# Anderson's bound from overlapping clusters, with boundary terms: 7 electrons in 7 orbitals of H₃C···H···CH₂CH=CH₂ with H1 1.09 Å from C2 and 2.38 Å from C6

The reacting complex H₃C···H···CH₂CH=CH₂, with H1 1.09 Å from C2 and 2.38 Å from C6, in a straight line. Bond lengths in Å: C2–H4 1.08; C6–C7 1.49. We keep 7 electrons in 7 atom-centred combinations of ROHF/cc-pVDZ orbitals of the doublet, and freeze the other 26. They are 1 = sp(C6→C7), 2 = sp(C7→C6), 3 = sp(C2→H4), 4 = s(H4), 5 = s(H1), 6 = sp(C2→H1), 7 = sp(C6). Only the Coulomb integrals (pp|qq) and the larger exchange integrals (pq|pq) are kept, and the mean field of the others is included in h. Off-diagonal elements of h that are smaller than 30 millihartree are dropped.

H = Σ h_pq E_pq + ½ Σ (pq|rs) (E_pq E_rs − δ_qr E_ps), where E_pq = a†_p↑ a_q↑ + a†_p↓ a_q↓. It is defined by these rounded integrals, in units of 10 millihartree, with h_pq = h_qp and (pq|rs) = (qp|rs) = (rs|pq). Any others are zero.
h11 = −212, h22 = −188, h33 = −239, h44 = −188, h55 = −216, h66 = −243, h77 = −201, h12 = −46, h17 = −5, h34 = −40, h35 = −5, h36 = −5, h45 = −6, h46 = −5, h56 = −40, h57 = −9, h67 = 4
(11|11) = 80, (11|22) = 51, (11|33) = 15, (11|44) = 13, (11|55) = 22, (11|66) = 16, (11|77) = 55, (22|22) = 82, (22|33) = 13, (22|44) = 12, (22|55) = 18, (22|66) = 14, (22|77) = 35, (33|33) = 78, (33|44) = 49, (33|55) = 38, (33|66) = 64, (33|77) = 16, (44|44) = 80, (44|55) = 26, (44|66) = 38, (44|77) = 14, (55|55) = 82, (55|66) = 50, (55|77) = 26, (66|66) = 78, (66|77) = 18, (77|77) = 56
(17|17) = 5, (36|36) = 7

Proved bounds are rounded outwards, and the gaps between them come from the printed numbers. Means, estimates and other approximate numbers below are rounded one at a time, so a list of them can miss its exact total in the last digit, and one that shows as zero may just be small. The bounds and gains that are used to compare choices come from unrounded coefficients, so a proof with rounded ones can differ from them. Choices that are combined are tuned again together, so their gains do not simply add.

The aim is to bound the lowest energy E of 7 electrons from below. If H is a sum of terms H_c on small clusters, and each has the lowest level e_c, then every H_c − e_c is a sum of squares, and E ≥ Σ e_c. Let z1 = E_11 − 1 be the excess of electrons in orbital 1, S1 its spin, T12 = E_12 + E_21 a hop and P12 = (E_12² + E_21²)/2 a pair hop, and so on.

## A trial state

For an upper bound use a Gutzwiller state ψ. Start from the determinant with these molecular orbitals, given as unnormalized combinations of orbitals 1 to 7:
two electrons in each of (43, 50, 0, 0, 0, 0, 4), (0, 0, 50, 37, 0, 0, 0) and (0, 0, 0, 0, 40, 50, 3)
one up electron in (0, −4, 0, 0, 3, −6, 50)
Expand it in occupations of the original orbitals, and multiply each term by g_p for every doubly occupied p, with g = (1, 0.75, 0.7, 1, 0.95, 0.75, 1).
Summing exactly over its determinants gives ⟨z⟩ ≈ (−0.01, 0.01, 0.10, −0.10, −0.09, 0.10, −0.01) and E ≤ −1103.77.

## Making H short-ranged

Choose a few clusters so that every hop and exchange integral lies in one, preferring those whose couplings are strong and share an orbital: A = {1, 2, 7}, B = {3, 4, 5}, C = {3, 4, 6}, D = {3, 5, 6} and F = {5, 6, 7}. We allow at most five clusters of three orbitals, and stop sooner if an extra one would add little in that respect.
In terms of the z, H has the constant −890, the linear terms −2.5 z1 − 4 z2 − 8.5 z3 + 4 z4 + 5 z5 − 7.5 z6 − 11.5 z7, and the repulsion ½ Σ J_pq z_p z_q, with J_pq = (pp|qq) − ½ (pq|pq) for p ≠ q and J_pp = (pp|pp). An exchange integral also contributes (pq|pq)(P_pq − 2 S_p·S_q). The repulsion reaches beyond the clusters, so split it into a part that fits inside them and a long-ranged part W(z) that is a sum of squares when the charges add up to zero. The more is kept inside, the less is lost with W. Tuned numerically for clusters that share each term equally, and rounded, the part inside is
22.9 z1² + 31.6 z2² + 8.6 z3² + 12.4 z4² + 14.6 z5² + 7.7 z6² + 34.1 z7² + 25.5 z1 z2 + 54 z1 z7 + 39.8 z2 z7 − 8.2 z3 z4 − 9 z3 z5 + 6.7 z3 z6 − 16.2 z4 z5 − 11.3 z4 z6 − 6.1 z5 z6 + 9.5 z5 z7 − 0.9 z6 z7
Exact elimination shows that the rest, W, is nonnegative for charges that add up to zero. So W(z − m) ≥ 0 for m = (0, 0, 0.1, −0.1, −0.1, 0.1, 0), which is near ⟨z⟩ and has the same sum as z. Dropping that square leaves W(z) − W(z − m), which has at most a constant and terms that are linear in z. Since Σ z = 0, we can also take a tuned chemical potential μ = 3.2 from every linear term and put it in the constant, which matters because the number of electrons in a cluster is not fixed. Then
H ≥ −890.021 − 6.1 z1 − 7.5 z2 − 10.66 z3 + 1.71 z4 + 2.61 z5 − 9.6 z6 − 14.26 z7 + 22.9 z1² + 31.6 z2² + 8.6 z3² + 12.4 z4² + 14.6 z5² + 7.7 z6² + 34.1 z7² + 25.5 z1 z2 + 54 z1 z7 + 39.8 z2 z7 − 8.2 z3 z4 − 9 z3 z5 + 6.7 z3 z6 − 16.2 z4 z5 − 11.3 z4 z6 − 6.1 z5 z6 + 9.5 z5 z7 − 0.9 z6 z7 − 46 T12 − 5 T17 − 10 S1·S7 + 5 P17 − 40 T34 − 5 T35 − 5 T36 − 14 S3·S6 + 7 P36 − 6 T45 − 5 T46 − 40 T56 − 9 T57 + 4 T67

## Equal shares

Divide each term about equally among the clusters that contain it:
HA = −6.1 z1 − 7.5 z2 − 7.1 z7 + 22.9 z1² + 31.6 z2² + 17.1 z7² + 25.5 z1 z2 − 46 T12 + 54 z1 z7 − 5 T17 − 10 S1·S7 + 5 P17 + 39.8 z2 z7
HB = −3.6 z3 + 0.9 z4 + 0.9 z5 + 2.9 z3² + 6.2 z4² + 4.9 z5² − 4.1 z3 z4 − 20 T34 − 4.5 z3 z5 − 2.5 T35 − 16.2 z4 z5 − 6 T45
HC = −3.6 z3 + 0.81 z4 − 3.2 z6 + 2.9 z3² + 6.2 z4² + 2.6 z6² − 4.1 z3 z4 − 20 T34 + 3.4 z3 z6 − 2.5 T36 − 7 S3·S6 + 3.5 P36 − 11.3 z4 z6 − 5 T46
HD = −3.46 z3 + 0.9 z5 − 3.2 z6 + 2.8 z3² + 4.9 z5² + 2.6 z6² − 4.5 z3 z5 − 2.5 T35 + 3.3 z3 z6 − 2.5 T36 − 7 S3·S6 + 3.5 P36 − 3 z5 z6 − 20 T56
HF = 0.81 z5 − 3.2 z6 − 7.16 z7 + 4.8 z5² + 2.5 z6² + 17 z7² − 3.1 z5 z6 − 20 T56 + 9.5 z5 z7 − 9 T57 − 0.9 z6 z7 + 4 T67

| cluster | lowest level, rounded down, with its three best numbers of electrons |
| --- | --- |
| A | −55.74 with 2 (singlet); −79.48 with 3 (doublet); −70.25 with 4 (singlet) |
| B | −35.32 with 2 (singlet); −35.31 with 3 (doublet); −29.33 with 4 (singlet) |
| C | −33.48 with 2 (singlet); −35.71 with 3 (doublet); −35.69 with 4 (singlet) |
| D | −31.47 with 2 (singlet); −36.01 with 3 (doublet); −35.96 with 4 (singlet) |
| F | −21 with 2 (singlet); −38.02 with 3 (doublet); −38.07 with 4 (singlet) |

So E ≥ −890.021 − 79.48 − 35.32 − 35.71 − 36.01 − 38.07 = −1114.611.

## Where the clusters disagree

The bound can be low because we dropped a square, or because the separate ground states of the clusters fail to fit together into one state of all the electrons. To fit, they must at least agree about the orbitals that they share. We compare seven types of operator on those orbitals: charges, squared charges, products of charges, hops, spin couplings, pair hops and hops times charges, by which we mean (z_p + z_q) T_pq. Here are the means in those ground states, for up to three operators of each type, on which they differ most.

| operator | in each cluster | in ψ |
| --- | --- | --- |
| z5 | −0.86 in B, −0.09 in D, −0.01 in F | −0.09 |
| z6 | 0.04 in C, 0.06 in D, 0.44 in F | 0.10 |
| z7 | 0.00 in A, 0.57 in F | −0.01 |
| z3² | 0.46 in B, 0.43 in C, 0.03 in D | 0.42 |
| z6² | 0.06 in C, 0.44 in D, 0.56 in F | 0.42 |
| z7² | 0.02 in A, 0.62 in F | 0.02 |
| T34 | 1.79 in B, 1.90 in C | 1.96 |
| S3·S4 | −0.35 in B, −0.40 in C | −0.44 |
| P34 | 0.34 in B, 0.39 in C | 0.41 |
| (z3 + z4) T34 | −0.13 in B, −0.04 in C | 0.00 |
| z3 z5 | −0.21 in B, −0.01 in D | −0.01 |
| T35 | 0.79 in B, 0.29 in D | 0.00 |
| P35 | 0.05 in B, 0.00 in D | 0.00 |
| (z3 + z5) T35 | −0.33 in B, 0.08 in D | 0.00 |
| z5 z6 | −0.42 in D, −0.28 in F | −0.42 |
| T56 | 1.94 in D, 1.50 in F | 1.95 |
| S5·S6 | −0.41 in D, −0.22 in F | −0.43 |
| P56 | 0.42 in D, 0.24 in F | 0.41 |
| (z5 + z6) T56 | −0.03 in D, 0.37 in F | 0.01 |

Adding x times an operator to one cluster and taking it from another leaves the sum unchanged. To first order it raises the bound by x times the difference of the means, so it should be added where its mean is larger. But that holds only until another level of a cluster becomes its lowest, which can be almost at once, as tuning μ tends to leave two levels nearly tied. So the means are only a guide. Even operators that aren't in H can be moved.

Here is the bound when some types of operator may be moved in the best way, with μ and the split of the repulsion tuned again each time (computed, not proved). With exactly equal shares it is about −1114.39, and all the types together would give about −1108.88. To find which of them matter, add them one at a time, best first. Stop at four, or once all the rest would gain less than 1 millihartree or 8% of the remaining gap to the upper bound. Besides rounding, two things can make a proof fall short of these bounds: its tuning favours small coefficients, and leaves W a safety margin.

Alone: charges, −1111.51; squared charges, −1112.34; products of charges, −1113.09; hops, −1113.83; spin couplings, −1114.14; pair hops, −1114.20; hops times charges, −1113.44. Take the charges.

Adding next: squared charges, −1110.11; products of charges, −1110.98; hops, −1111.48; spin couplings, −1111.44; pair hops, −1111.49; hops times charges, −1111.43. Take the squared charges.

Adding next: products of charges, −1109.30; hops, −1110.00; spin couplings, −1109.90; pair hops, −1109.98; hops times charges, −1109.99. Take the products of charges.

## A second bound

Tuned again for that choice, and rounded, the part inside is
38 z1² + 41.6 z2² + 20.1 z3² + 22.5 z4² + 9.9 z5² + 12.8 z6² + 30.1 z7² + 50.8 z1 z2 + 55.5 z1 z7 + 41.1 z2 z7 + 12.9 z3 z4 − 9.9 z3 z5 + 16.8 z3 z6 − 19.3 z4 z5 − 4 z4 z6 − 6.4 z5 z6 − 2.7 z6 z7
Exact elimination shows that the new W is also nonnegative for charges that add up to zero. With the same m, and μ = 7.1,
H ≥ −890.003 − 10 z1 − 11.4 z2 − 15.85 z3 − 3.32 z4 − 2.42 z5 − 14.83 z6 − 18.93 z7 + 38 z1² + 41.6 z2² + 20.1 z3² + 22.5 z4² + 9.9 z5² + 12.8 z6² + 30.1 z7² + 50.8 z1 z2 + 55.5 z1 z7 + 41.1 z2 z7 + 12.9 z3 z4 − 9.9 z3 z5 + 16.8 z3 z6 − 19.3 z4 z5 − 4 z4 z6 − 6.4 z5 z6 − 2.7 z6 z7 − 46 T12 − 5 T17 − 10 S1·S7 + 5 P17 − 40 T34 − 5 T35 − 5 T36 − 14 S3·S6 + 7 P36 − 6 T45 − 5 T46 − 40 T56 − 9 T57 + 4 T67

Letting the charges, squared charges and products of charges move, and rounding, gives
HA = −10 z1 − 11.4 z2 − 3.5 z7 + 38 z1² + 41.6 z2² + 4 z7² + 50.8 z1 z2 − 46 T12 + 55.5 z1 z7 − 5 T17 − 10 S1·S7 + 5 P17 + 41.1 z2 z7
HB = −8 z3 − 2.3 z4 − 0.8 z5 + 10 z3² + 11.3 z4² + 0.7 z5² + 6.4 z3 z4 − 20 T34 − 19.4 z3 z5 − 2.5 T35 − 19.3 z4 z5 − 6 T45
HC = −7.1 z3 − 1.02 z4 − 1.3 z6 + 10.4 z3² + 11.2 z4² − 0.2 z6² + 6.5 z3 z4 − 20 T34 + 2.7 z3 z6 − 2.5 T36 − 7 S3·S6 + 3.5 P36 − 4 z4 z6 − 5 T46
HD = −0.75 z3 − 6.2 z5 − 11.8 z6 − 0.3 z3² + 5.9 z5² + 14.7 z6² + 9.5 z3 z5 − 2.5 T35 + 14.1 z3 z6 − 2.5 T36 − 7 S3·S6 + 3.5 P36 + 6.2 z5 z6 − 20 T56
HF = 4.58 z5 − 1.73 z6 − 15.43 z7 + 3.3 z5² − 1.7 z6² + 26.1 z7² − 12.6 z5 z6 − 20 T56 − 9 T57 − 2.7 z6 z7 + 4 T67

| cluster | lowest level, rounded down, with its three best numbers of electrons |
| --- | --- |
| A | −72.27 with 2 (singlet); −79.65 with 3 (doublet); −79.68 with 4 (singlet) |
| B | −34.43 with 3 (doublet); −34.44 with 4 (singlet); −34.44 with 5 (doublet) |
| C | −35 with 2 (singlet); −34.96 with 3 (doublet); −34.95 with 4 (singlet) |
| D | −34.6 with 2 (singlet); −34.61 with 3 (doublet); −34.64 with 4 (singlet) |
| F | −23.65 with 2 (singlet); −35.79 with 3 (doublet); −35.76 with 4 (singlet) |

So E ≥ −890.003 − 79.68 − 34.44 − 35 − 34.64 − 35.79 = −1109.553.

The lower bound is at most 5.79 below the upper bound. Evaluating each nonnegative part in ψ shows where that slack lies.

| part | slack |
| --- | --- |
| the dropped square W(z − m) | 1.07 |
| cluster A, above its lowest level | 0.49 |
| cluster B, above its lowest level | 1.29 |
| cluster C, above its lowest level | 1.39 |
| cluster D, above its lowest level | 1.05 |
| cluster F, above its lowest level | 0.48 |
| rounding of the total and of the rows above | 0.02 |

## Result

So, rounding outwards, −1109.56 ≤ E ≤ −1103.77 is proved for this Hamiltonian. The window is 5.79 wide (about 58 millihartree). Diagonalizing in floating point gives E ≈ −1104.22, which isn't part of the proof.

# The same method for 7 electrons in 7 orbitals of H₃C···H···CH₂CH=CH₂ with H1 1.78 Å from C2 and 1.13 Å from C6

The reacting complex H₃C···H···CH₂CH=CH₂, with H1 1.78 Å from C2 and 1.13 Å from C6, in a straight line. Bond lengths in Å: C2–H4 1.08; C6–C7 1.49. We keep 7 electrons in 7 atom-centred combinations of ROHF/cc-pVDZ orbitals of the doublet, and freeze the other 26. They are 1 = sp(C6→C7), 2 = sp(C7→C6), 3 = sp(C2→H4), 4 = s(H4), 5 = s(H1), 6 = sp(C6→H1), 7 = sp(C2). Only the Coulomb integrals (pp|qq) and the larger exchange integrals (pq|pq) are kept, and the mean field of the others is included in h. Off-diagonal elements of h that are smaller than 30 millihartree are dropped.

H = Σ h_pq E_pq + ½ Σ (pq|rs) (E_pq E_rs − δ_qr E_ps), where E_pq = a†_p↑ a_q↑ + a†_p↓ a_q↓. It is defined by these rounded integrals, in units of 10 millihartree, with h_pq = h_qp and (pq|rs) = (qp|rs) = (rs|pq). Any others are zero.
h11 = −244, h22 = −206, h33 = −233, h44 = −188, h55 = −235, h66 = −250, h77 = −227, h12 = −46, h15 = −6, h16 = −5, h25 = −6, h26 = −5, h34 = −40, h37 = −5, h56 = −40, h57 = −19, h67 = 5
(11|11) = 79, (11|22) = 51, (11|33) = 17, (11|44) = 15, (11|55) = 38, (11|66) = 64, (11|77) = 19, (22|22) = 83, (22|33) = 15, (22|44) = 14, (22|55) = 27, (22|66) = 38, (22|77) = 16, (33|33) = 80, (33|44) = 50, (33|55) = 29, (33|66) = 19, (33|77) = 59, (44|44) = 80, (44|55) = 22, (44|66) = 16, (44|77) = 36, (55|55) = 84, (55|66) = 50, (55|77) = 36, (66|66) = 77, (66|77) = 22, (77|77) = 62
(16|16) = 6, (37|37) = 6

The aim is to bound the lowest energy E of 7 electrons from below.

## A trial state

For an upper bound use a Gutzwiller state ψ. Start from the determinant with these molecular orbitals, given as unnormalized combinations of orbitals 1 to 7:
two electrons in each of (46, 50, 0, 0, 1, 0, −3), (0, 0, 48, 50, 0, −2, 7) and (0, 0, 0, −1, 39, 50, 17)
one up electron in (1, 1, −2, −6, 2, −18, 50)
Expand it in occupations of the original orbitals, and multiply each term by g_p for every doubly occupied p, with g = (0.9, 0.8, 1, 0.7, 1, 0.7, 0.6).
Summing exactly over its determinants gives ⟨z⟩ ≈ (−0.02, 0.02, 0.11, −0.11, −0.10, 0.11, −0.01) and E ≤ −1154.21.

## Making H short-ranged

Choose a few clusters so that every hop and exchange integral lies in one, preferring those whose couplings are strong and share an orbital: A = {1, 2, 5}, B = {1, 2, 6}, C = {1, 5, 6}, D = {3, 4, 7} and F = {5, 6, 7}. We allow at most five clusters of three orbitals, and stop sooner if an extra one would add little in that respect.
In terms of the z, H has the constant −936, the linear terms −3.5 z1 − 3.5 z2 − 7 z3 + 5 z4 + 9 z5 − 5.5 z6 − 11 z7, and the repulsion ½ Σ J_pq z_p z_q, with J_pq = (pp|qq) − ½ (pq|pq) for p ≠ q and J_pp = (pp|pp). An exchange integral also contributes (pq|pq)(P_pq − 2 S_p·S_q). The repulsion reaches beyond the clusters, so split it into a part that fits inside them and a long-ranged part W(z) that is a sum of squares when the charges add up to zero. Tuned numerically for clusters that share each term equally, and rounded, the part inside is
3.1 z1² + 7.9 z2² + 29.3 z3² + 35.2 z4² + 18.3 z5² + 19.9 z6² + 37.5 z7² − 18.7 z1 z2 − 10.6 z1 z5 + 11.9 z1 z6 − 18.6 z2 z5 − 9.1 z2 z6 + 36.2 z3 z4 + 57.5 z3 z7 + 44.2 z4 z7 + 10.4 z5 z6 + 18.9 z5 z7 + 12.3 z6 z7
Exact elimination shows that the rest, W, is nonnegative for charges that add up to zero. So W(z − m) ≥ 0 for m = (0, 0, 0.1, −0.1, −0.1, 0.1, 0), which is near ⟨z⟩ and has the same sum as z. Dropping that square leaves W(z) − W(z − m), which has at most a constant and terms that are linear in z. Since Σ z = 0, we can also take a tuned chemical potential μ = 1.6 from every linear term and put it in the constant, which matters because the number of electrons in a cluster is not fixed. Then
H ≥ −936.004 − 4.85 z1 − 4.85 z2 − 8.84 z3 + 3.22 z4 + 7.32 z5 − 7.04 z6 − 12.67 z7 + 3.1 z1² + 7.9 z2² + 29.3 z3² + 35.2 z4² + 18.3 z5² + 19.9 z6² + 37.5 z7² − 18.7 z1 z2 − 10.6 z1 z5 + 11.9 z1 z6 − 18.6 z2 z5 − 9.1 z2 z6 + 36.2 z3 z4 + 57.5 z3 z7 + 44.2 z4 z7 + 10.4 z5 z6 + 18.9 z5 z7 + 12.3 z6 z7 − 46 T12 − 6 T15 − 5 T16 − 12 S1·S6 + 6 P16 − 6 T25 − 5 T26 − 40 T34 − 5 T37 − 12 S3·S7 + 6 P37 − 40 T56 − 19 T57 + 5 T67

## Equal shares

Divide each term about equally among the clusters that contain it:
HA = −1.6 z1 − 2.4 z2 + 2.4 z5 + z1² + 4 z2² + 6.1 z5² − 9.3 z1 z2 − 23 T12 − 5.3 z1 z5 − 3 T15 − 18.6 z2 z5 − 6 T25
HB = −1.6 z1 − 2.45 z2 − 2.3 z6 + z1² + 3.9 z2² + 6.6 z6² − 9.4 z1 z2 − 23 T12 + 6 z1 z6 − 2.5 T16 − 6 S1·S6 + 3 P16 − 9.1 z2 z6 − 5 T26
HC = −1.65 z1 + 2.4 z5 − 2.3 z6 + 1.1 z1² + 6.1 z5² + 6.6 z6² − 5.3 z1 z5 − 3 T15 + 5.9 z1 z6 − 2.5 T16 − 6 S1·S6 + 3 P16 + 5.2 z5 z6 − 20 T56
HD = −8.84 z3 + 3.22 z4 − 6.3 z7 + 29.3 z3² + 35.2 z4² + 18.8 z7² + 36.2 z3 z4 − 40 T34 + 57.5 z3 z7 − 5 T37 − 12 S3·S7 + 6 P37 + 44.2 z4 z7
HF = 2.52 z5 − 2.44 z6 − 6.37 z7 + 6.1 z5² + 6.7 z6² + 18.7 z7² + 5.2 z5 z6 − 20 T56 + 18.9 z5 z7 − 19 T57 + 12.3 z6 z7 + 5 T67

| cluster | lowest level, rounded down, with its three best numbers of electrons |
| --- | --- |
| A | −40.48 with 2 (singlet); −40.52 with 3 (doublet); −32.85 with 4 (singlet) |
| B | −34.86 with 2 (singlet); −40.78 with 3 (doublet); −37.29 with 4 (singlet) |
| C | −37.34 with 2 (singlet); −37.45 with 3 (doublet); −37.46 with 4 (singlet) |
| D | −45.57 with 2 (singlet); −68.66 with 3 (doublet); −55.21 with 4 (singlet) |
| F | −34.75 with 2 (singlet); −50.59 with 3 (doublet); −50.65 with 4 (singlet) |

So E ≥ −936.004 − 40.52 − 40.78 − 37.46 − 68.66 − 50.65 = −1174.074.

## Where the clusters disagree

The bound can be low because we dropped a square, or because the separate ground states of the clusters fail to fit together into one state of all the electrons. Here are the means in those ground states, for up to three operators of each type, on which they differ most.

| operator | in each cluster | in ψ |
| --- | --- | --- |
| z1 | −0.02 in A, −0.03 in B, 1.00 in C | −0.02 |
| z6 | 0.03 in B, −0.13 in C, 0.57 in F | 0.11 |
| z7 | 0.01 in D, 0.39 in F | −0.01 |
| z1² | 0.43 in A, 0.43 in B, 1.00 in C | 0.42 |
| z6² | 0.05 in B, 0.47 in C, 0.64 in F | 0.41 |
| z7² | 0.02 in D, 0.55 in F | 0.08 |
| z1 z5 | −0.02 in A, 0.13 in C | 0.00 |
| T15 | 0.12 in A, 0.01 in C | 0.04 |
| (z1 + z5) T15 | 0.13 in A, 0.01 in C | 0.00 |
| z1 z6 | −0.03 in B, −0.14 in C | 0.00 |
| T16 | 0.14 in B, −0.01 in C | −0.02 |
| S1·S6 | 0.04 in B, 0.00 in C | 0.00 |
| (z1 + z6) T16 | 0.16 in B, 0.00 in C | 0.00 |
| z5 z6 | −0.46 in C, −0.18 in F | −0.38 |
| T56 | 1.97 in C, 1.28 in F | 1.87 |
| S5·S6 | −0.40 in C, −0.16 in F | −0.40 |
| P56 | 0.44 in C, 0.18 in F | 0.37 |
| (z5 + z6) T56 | 0.00 in C, 0.43 in F | 0.02 |

Here is the bound when some types of operator may be moved in the best way, with μ and the split of the repulsion tuned again each time (computed, not proved). With exactly equal shares it is about −1173.85, and all the types together would give about −1161.15.

Alone: charges, −1167.12; squared charges, −1167.36; products of charges, −1171.17; hops, −1168.60; spin couplings, −1170.91; pair hops, −1171.71; hops times charges, −1171.45. Take the charges.

Adding next: squared charges, −1164.01; products of charges, −1165.92; hops, −1165.05; spin couplings, −1166.01; pair hops, −1166.30; hops times charges, −1167.04. Take the squared charges.

Adding next: products of charges, −1163.00; hops, −1162.82; spin couplings, −1162.49; pair hops, −1163.67; hops times charges, −1164.00. Take the spin couplings.

Adding next: products of charges, −1162.06; hops, −1161.94; pair hops, −1162.24; hops times charges, −1162.30. Take the hops.

## A second bound

Tuned again for that choice, and rounded, the part inside is
23.3 z1² + 26.7 z2² + 29.4 z3² + 36.3 z4² + 13.4 z5² + 14.9 z6² + 25.6 z7² + 20.3 z1 z2 − 2.1 z1 z5 + 23.2 z1 z6 − 9.2 z2 z5 + 3.1 z2 z6 + 37.7 z3 z4 + 45.7 z3 z7 + 32.1 z4 z7 + 3 z5 z7 − 4.3 z6 z7
Exact elimination shows that the new W is also nonnegative for charges that add up to zero. With the same m, and μ = 1.9,
H ≥ −936.002 − 5.43 z1 − 5.43 z2 − 9.01 z3 + 2.99 z4 + 7.08 z5 − 7.38 z6 − 12.93 z7 + 23.3 z1² + 26.7 z2² + 29.4 z3² + 36.3 z4² + 13.4 z5² + 14.9 z6² + 25.6 z7² + 20.3 z1 z2 − 2.1 z1 z5 + 23.2 z1 z6 − 9.2 z2 z5 + 3.1 z2 z6 + 37.7 z3 z4 + 45.7 z3 z7 + 32.1 z4 z7 + 3 z5 z7 − 4.3 z6 z7 − 46 T12 − 6 T15 − 5 T16 − 12 S1·S6 + 6 P16 − 6 T25 − 5 T26 − 40 T34 − 5 T37 − 12 S3·S7 + 6 P37 − 40 T56 − 19 T57 + 5 T67

Letting the charges, squared charges, spin couplings and hops move, and rounding, gives
HA = −6.6 z1 − 8.2 z2 − 1.6 z5 + 10.7 z1² + 13.4 z2² + 0.8 z5² + 10.2 z1 z2 − 20.6 T12 − 1.3 S1·S2 − 1.1 z1 z5 − 5 T15 + 4 S1·S5 − 9.2 z2 z5 − 6 T25
HB = 2.8 z1 + 2.77 z2 − z6 + 11.3 z1² + 13.3 z2² − 0.3 z6² + 10.1 z1 z2 − 25.4 T12 + 1.3 S1·S2 + 11.6 z1 z6 − 3.3 T16 − 7.4 S1·S6 + 3 P16 + 3.1 z2 z6 − 5 T26
HC = −1.63 z1 − 2.6 z5 − 9.1 z6 + 1.3 z1² + 10.8 z5² + 27.6 z6² − z1 z5 − T15 − 4 S1·S5 + 11.6 z1 z6 − 1.7 T16 − 4.6 S1·S6 + 3 P16 − 20 T56 − 32.1 S5·S6
HD = −9.01 z3 + 2.99 z4 − 1.4 z7 + 29.4 z3² + 36.3 z4² + 0.2 z7² + 37.7 z3 z4 − 40 T34 + 45.7 z3 z7 − 5 T37 − 12 S3·S7 + 6 P37 + 32.1 z4 z7
HF = 11.28 z5 + 2.72 z6 − 11.53 z7 + 1.8 z5² − 12.4 z6² + 25.4 z7² − 20 T56 + 32.1 S5·S6 + 3 z5 z7 − 19 T57 − 4.3 z6 z7 + 5 T67

| cluster | lowest level, rounded down, with its three best numbers of electrons |
| --- | --- |
| A | −35.94 with 2 (singlet); −35.91 with 3 (doublet); −35.91 with 4 (singlet) |
| B | −46.44 with 2 (singlet); −46.5 with 3 (doublet); −46.52 with 4 (singlet) |
| C | −10.12 with 2 (singlet); −10.21 with 3 (doublet); −10.24 with 4 (singlet) |
| D | −68.99 with 2 (singlet); −68.94 with 3 (doublet); −68.91 with 4 (singlet) |
| F | −51.02 with 2 (singlet); −64.6 with 3 (doublet); −64.62 with 4 (singlet) |

So E ≥ −936.002 − 35.94 − 46.52 − 10.24 − 68.99 − 64.62 = −1162.312.

The lower bound is at most 8.11 below the upper bound.

| part | slack |
| --- | --- |
| the dropped square W(z − m) | 1.94 |
| cluster A, above its lowest level | 1.78 |
| cluster B, above its lowest level | 1.90 |
| cluster C, above its lowest level | 1.53 |
| cluster D, above its lowest level | 0.61 |
| cluster F, above its lowest level | 0.34 |
| rounding of the total and of the rows above | 0.01 |

## Result

So, rounding outwards, −1162.32 ≤ E ≤ −1154.21 is proved for this Hamiltonian. The window is 8.11 wide (about 81 millihartree). Diagonalizing in floating point gives E ≈ −1154.78, which isn't part of the proof.

# The same method for 7 electrons in 7 orbitals of H₃C···H···CH₂CH=CH₂ with H1 2.37 Å from C2 and 1.10 Å from C6

The reacting complex H₃C···H···CH₂CH=CH₂, with H1 2.37 Å from C2 and 1.10 Å from C6, in a straight line. Bond lengths in Å: C2–H4 1.08; C6–C7 1.49. We keep 7 electrons in 7 atom-centred combinations of ROHF/cc-pVDZ orbitals of the doublet, and freeze the other 26. They are 1 = sp(C6→C7), 2 = sp(C7→C6), 3 = sp(C2→H4), 4 = s(H4), 5 = s(H1), 6 = sp(C6→H1), 7 = sp(C2). Only the Coulomb integrals (pp|qq) and the larger exchange integrals (pq|pq) are kept, and the mean field of the others is included in h. Off-diagonal elements of h that are smaller than 30 millihartree are dropped.

H = Σ h_pq E_pq + ½ Σ (pq|rs) (E_pq E_rs − δ_qr E_ps), where E_pq = a†_p↑ a_q↑ + a†_p↓ a_q↓. It is defined by these rounded integrals, in units of 10 millihartree, with h_pq = h_qp and (pq|rs) = (qp|rs) = (rs|pq). Any others are zero.
h11 = −237, h22 = −200, h33 = −218, h44 = −178, h55 = −217, h66 = −242, h77 = −209, h12 = −46, h15 = −5, h16 = −5, h25 = −6, h26 = −5, h34 = −40, h37 = −5, h56 = −40, h57 = −9, h67 = 4
(11|11) = 79, (11|22) = 51, (11|33) = 15, (11|44) = 13, (11|55) = 38, (11|66) = 64, (11|77) = 16, (22|22) = 83, (22|33) = 13, (22|44) = 12, (22|55) = 27, (22|66) = 38, (22|77) = 14, (33|33) = 80, (33|44) = 50, (33|55) = 23, (33|66) = 16, (33|77) = 57, (44|44) = 80, (44|55) = 18, (44|66) = 14, (44|77) = 36, (55|55) = 81, (55|66) = 49, (55|77) = 27, (66|66) = 79, (66|77) = 18, (77|77) = 60
(16|16) = 6, (37|37) = 5

The aim is to bound the lowest energy E of 7 electrons from below.

## A trial state

For an upper bound use a Gutzwiller state ψ. Start from the determinant with these molecular orbitals, given as unnormalized combinations of orbitals 1 to 7:
two electrons in each of (50, 50, 0, 0, 1, 0, 0), (0, 0, 24, 25, 0, 0, 3) and (0, 0, 0, 0, 39, 50, 3)
one up electron in (0, 0, −1, −5, 3, −6, 50)
Expand it in occupations of the original orbitals, and multiply each term by g_p for every doubly occupied p, with g = (0.85, 0.85, 1, 0.7, 0.95, 0.75, 1).
Summing exactly over its determinants gives ⟨z⟩ ≈ (0.00, 0.00, 0.10, −0.11, −0.11, 0.12, 0.00) and E ≤ −1110.90.

## Making H short-ranged

Choose a few clusters so that every hop and exchange integral lies in one, preferring those whose couplings are strong and share an orbital: A = {1, 2, 5}, B = {1, 2, 6}, C = {1, 5, 6}, D = {3, 4, 7} and F = {5, 6, 7}. We allow at most five clusters of three orbitals, and stop sooner if an extra one would add little in that respect.
In terms of the z, H has the constant −897.5, the linear terms −3.5 z1 − 3.5 z2 − 6.5 z3 + 5 z4 + 5.5 z5 − 6.5 z6 − 13.5 z7, and the repulsion ½ Σ J_pq z_p z_q, with J_pq = (pp|qq) − ½ (pq|pq) for p ≠ q and J_pp = (pp|pp). An exchange integral also contributes (pq|pq)(P_pq − 2 S_p·S_q). The repulsion reaches beyond the clusters, so split it into a part that fits inside them and a long-ranged part W(z) that is a sum of squares when the charges add up to zero. Tuned numerically for clusters that share each term equally, and rounded, the part inside is
2 z1² + 8.6 z2² + 26.4 z3² + 35.3 z4² + 13.7 z5² + 9.3 z6² + 32.3 z7² − 18.7 z1 z2 − 9.2 z1 z5 + 7.4 z1 z6 − 16 z2 z5 − 11.8 z2 z6 + 33.1 z3 z4 + 51.6 z3 z7 + 37.9 z4 z7 − 6.1 z5 z6 + 5.8 z5 z7 − 3.4 z6 z7
Exact elimination shows that the rest, W, is nonnegative for charges that add up to zero. So W(z − m) ≥ 0 for m = (0, 0, 0.1, −0.1, −0.1, 0.1, 0), which is near ⟨z⟩ and has the same sum as z. Dropping that square leaves W(z) − W(z − m), which has at most a constant and terms that are linear in z. Since Σ z = 0, we can also take a tuned chemical potential μ = 1.2 from every linear term and put it in the constant, which matters because the number of electrons in a cluster is not fixed. Then
H ≥ −897.503 − 3.86 z1 − 3.92 z2 − 7.37 z3 + 4.15 z4 + 4.95 z5 − 6.97 z6 − 14.2 z7 + 2 z1² + 8.6 z2² + 26.4 z3² + 35.3 z4² + 13.7 z5² + 9.3 z6² + 32.3 z7² − 18.7 z1 z2 − 9.2 z1 z5 + 7.4 z1 z6 − 16 z2 z5 − 11.8 z2 z6 + 33.1 z3 z4 + 51.6 z3 z7 + 37.9 z4 z7 − 6.1 z5 z6 + 5.8 z5 z7 − 3.4 z6 z7 − 46 T12 − 5 T15 − 5 T16 − 12 S1·S6 + 6 P16 − 6 T25 − 5 T26 − 40 T34 − 5 T37 − 10 S3·S7 + 5 P37 − 40 T56 − 9 T57 + 4 T67

## Equal shares

Divide each term about equally among the clusters that contain it:
HA = −1.3 z1 − 2 z2 + 1.6 z5 + 0.7 z1² + 4.3 z2² + 4.6 z5² − 9.3 z1 z2 − 23 T12 − 4.6 z1 z5 − 2.5 T15 − 16 z2 z5 − 6 T25
HB = −1.3 z1 − 1.92 z2 − 2.3 z6 + 0.7 z1² + 4.3 z2² + 3.1 z6² − 9.4 z1 z2 − 23 T12 + 3.7 z1 z6 − 2.5 T16 − 6 S1·S6 + 3 P16 − 11.8 z2 z6 − 5 T26
HC = −1.26 z1 + 1.6 z5 − 2.3 z6 + 0.6 z1² + 4.6 z5² + 3.1 z6² − 4.6 z1 z5 − 2.5 T15 + 3.7 z1 z6 − 2.5 T16 − 6 S1·S6 + 3 P16 − 3 z5 z6 − 20 T56
HD = −7.37 z3 + 4.15 z4 − 7.1 z7 + 26.4 z3² + 35.3 z4² + 16.1 z7² + 33.1 z3 z4 − 40 T34 + 51.6 z3 z7 − 5 T37 − 10 S3·S7 + 5 P37 + 37.9 z4 z7
HF = 1.75 z5 − 2.37 z6 − 7.1 z7 + 4.5 z5² + 3.1 z6² + 16.2 z7² − 3.1 z5 z6 − 20 T56 + 5.8 z5 z7 − 9 T57 − 3.4 z6 z7 + 4 T67

| cluster | lowest level, rounded down, with its three best numbers of electrons |
| --- | --- |
| A | −40.52 with 2 (singlet); −40.58 with 3 (doublet); −34.93 with 4 (singlet) |
| B | −38.06 with 2 (singlet); −40.81 with 3 (doublet); −40.76 with 4 (singlet) |
| C | −35.66 with 2 (singlet); −35.9 with 3 (doublet); −35.92 with 4 (singlet) |
| D | −47.28 with 2 (singlet); −68.43 with 3 (doublet); −58.55 with 4 (singlet) |
| F | −21.44 with 2 (singlet); −37.71 with 3 (doublet); −37.68 with 4 (singlet) |

So E ≥ −897.503 − 40.58 − 40.81 − 35.92 − 68.43 − 37.71 = −1120.953.

## Where the clusters disagree

The bound can be low because we dropped a square, or because the separate ground states of the clusters fail to fit together into one state of all the electrons. Here are the means in those ground states, for up to three operators of each type, on which they differ most.

| operator | in each cluster | in ψ |
| --- | --- | --- |
| z1 | −0.02 in A, −0.03 in B, 1.00 in C | 0.00 |
| z5 | 0.02 in A, 0.09 in C, −0.05 in F | −0.11 |
| z6 | 0.04 in B, −0.09 in C, 0.07 in F | 0.12 |
| z1² | 0.43 in A, 0.43 in B, 1.00 in C | 0.42 |
| z5² | 0.03 in A, 0.44 in C, 0.44 in F | 0.43 |
| z6² | 0.05 in B, 0.44 in C, 0.43 in F | 0.43 |
| z1 z5 | −0.02 in A, 0.09 in C | 0.00 |
| T15 | 0.10 in A, −0.02 in C | 0.02 |
| (z1 + z5) T15 | 0.15 in A, 0.00 in C | 0.00 |
| z1 z6 | −0.03 in B, −0.09 in C | 0.00 |
| T16 | 0.15 in B, 0.03 in C | −0.02 |
| S1·S6 | 0.04 in B, 0.00 in C | 0.00 |
| (z1 + z6) T16 | 0.17 in B, 0.02 in C | 0.00 |
| z5 z6 | −0.44 in C, −0.40 in F | −0.42 |
| T56 | 1.97 in C, 1.90 in F | 1.94 |
| S5·S6 | −0.42 in C, −0.39 in F | −0.42 |
| P56 | 0.43 in C, 0.40 in F | 0.40 |
| (z5 + z6) T56 | 0.00 in C, 0.03 in F | 0.01 |

Here is the bound when some types of operator may be moved in the best way, with μ and the split of the repulsion tuned again each time (computed, not proved). With exactly equal shares it is about −1120.84, and all the types together would give about −1116.09.

Alone: charges, −1118.47; squared charges, −1119.11; products of charges, −1119.98; hops, −1120.48; spin couplings, −1120.73; pair hops, −1120.72; hops times charges, −1119.99. Take the charges.

Adding next: squared charges, −1117.15; products of charges, −1117.92; hops, −1118.44; spin couplings, −1118.40; pair hops, −1118.45; hops times charges, −1118.36. Take the squared charges.

Adding next: products of charges, −1116.52; hops, −1117.05; spin couplings, −1116.98; pair hops, −1117.07; hops times charges, −1117.06. Take the products of charges.

## A second bound

Tuned again for that choice, and rounded, the part inside is
20.6 z1² + 23.6 z2² + 37.9 z3² + 42.2 z4² + 13.3 z5² + 16.7 z6² + 30.3 z7² + 14.4 z1 z2 − 6.3 z1 z5 + 19.8 z1 z6 − 15.1 z2 z5 − 1.9 z2 z6 + 51.8 z3 z4 + 53.8 z3 z7 + 40.6 z4 z7 + 0.5 z5 z6 + 2.4 z5 z7 − 0.3 z6 z7
Exact elimination shows that the new W is also nonnegative for charges that add up to zero. With the same m, and μ = 9.1,
H ≥ −897.502 − 12.71 z1 − 12.72 z2 − 15.7 z3 − 4.24 z4 − 3.69 z5 − 15.69 z6 − 22.7 z7 + 20.6 z1² + 23.6 z2² + 37.9 z3² + 42.2 z4² + 13.3 z5² + 16.7 z6² + 30.3 z7² + 14.4 z1 z2 − 6.3 z1 z5 + 19.8 z1 z6 − 15.1 z2 z5 − 1.9 z2 z6 + 51.8 z3 z4 + 53.8 z3 z7 + 40.6 z4 z7 + 0.5 z5 z6 + 2.4 z5 z7 − 0.3 z6 z7 − 46 T12 − 5 T15 − 5 T16 − 12 S1·S6 + 6 P16 − 6 T25 − 5 T26 − 40 T34 − 5 T37 − 10 S3·S7 + 5 P37 − 40 T56 − 9 T57 + 4 T67

Letting the charges, squared charges and products of charges move, and rounding, gives
HA = −6.6 z1 − 7.2 z2 − 0.8 z5 + 10.1 z1² + 11.8 z2² + 0.5 z5² + 7.1 z1 z2 − 23 T12 − 15.8 z1 z5 − 2.5 T15 − 15.1 z2 z5 − 6 T25
HB = −5.4 z1 − 5.52 z2 − 0.6 z6 + 10.8 z1² + 11.8 z2² + 7.3 z1 z2 − 23 T12 + 5.5 z1 z6 − 2.5 T16 − 6 S1·S6 + 3 P16 − 1.9 z2 z6 − 5 T26
HC = −0.71 z1 − 6.7 z5 − 12.1 z6 − 0.3 z1² + 6.2 z5² + 14.4 z6² + 9.5 z1 z5 − 2.5 T15 + 14.3 z1 z6 − 2.5 T16 − 6 S1·S6 + 3 P16 + 6 z5 z6 − 20 T56
HD = −15.7 z3 − 4.24 z4 − 5.9 z7 + 37.9 z3² + 42.2 z4² + 4.8 z7² + 51.8 z3 z4 − 40 T34 + 53.8 z3 z7 − 5 T37 − 10 S3·S7 + 5 P37 + 40.6 z4 z7
HF = 3.81 z5 − 2.99 z6 − 16.8 z7 + 6.6 z5² + 2.3 z6² + 25.5 z7² − 5.5 z5 z6 − 20 T56 + 2.4 z5 z7 − 9 T57 − 0.3 z6 z7 + 4 T67

| cluster | lowest level, rounded down, with its three best numbers of electrons |
| --- | --- |
| A | −40.03 with 2 (singlet); −40.1 with 3 (doublet); −40.1 with 4 (singlet) |
| B | −40.27 with 2 (singlet); −40.27 with 3 (doublet); −40.22 with 4 (singlet) |
| C | −34.54 with 2 (singlet); −34.46 with 3 (doublet); −34.49 with 4 (singlet) |
| D | −59.48 with 2 (singlet); −68.64 with 3 (doublet); −68.67 with 4 (singlet) |
| F | −18.81 with 2 (singlet); −35.73 with 3 (doublet); −35.72 with 4 (singlet) |

So E ≥ −897.502 − 40.1 − 40.27 − 34.54 − 68.67 − 35.73 = −1116.812.

The lower bound is at most 5.92 below the upper bound.

| part | slack |
| --- | --- |
| the dropped square W(z − m) | 1.44 |
| cluster A, above its lowest level | 1.02 |
| cluster B, above its lowest level | 1.38 |
| cluster C, above its lowest level | 1.08 |
| cluster D, above its lowest level | 0.48 |
| cluster F, above its lowest level | 0.50 |
| rounding of the total and of the rows above | 0.02 |

## Result

So, rounding outwards, −1116.82 ≤ E ≤ −1110.90 is proved for this Hamiltonian. The window is 5.92 wide (about 59 millihartree). Diagonalizing in floating point gives E ≈ −1111.34, which isn't part of the proof.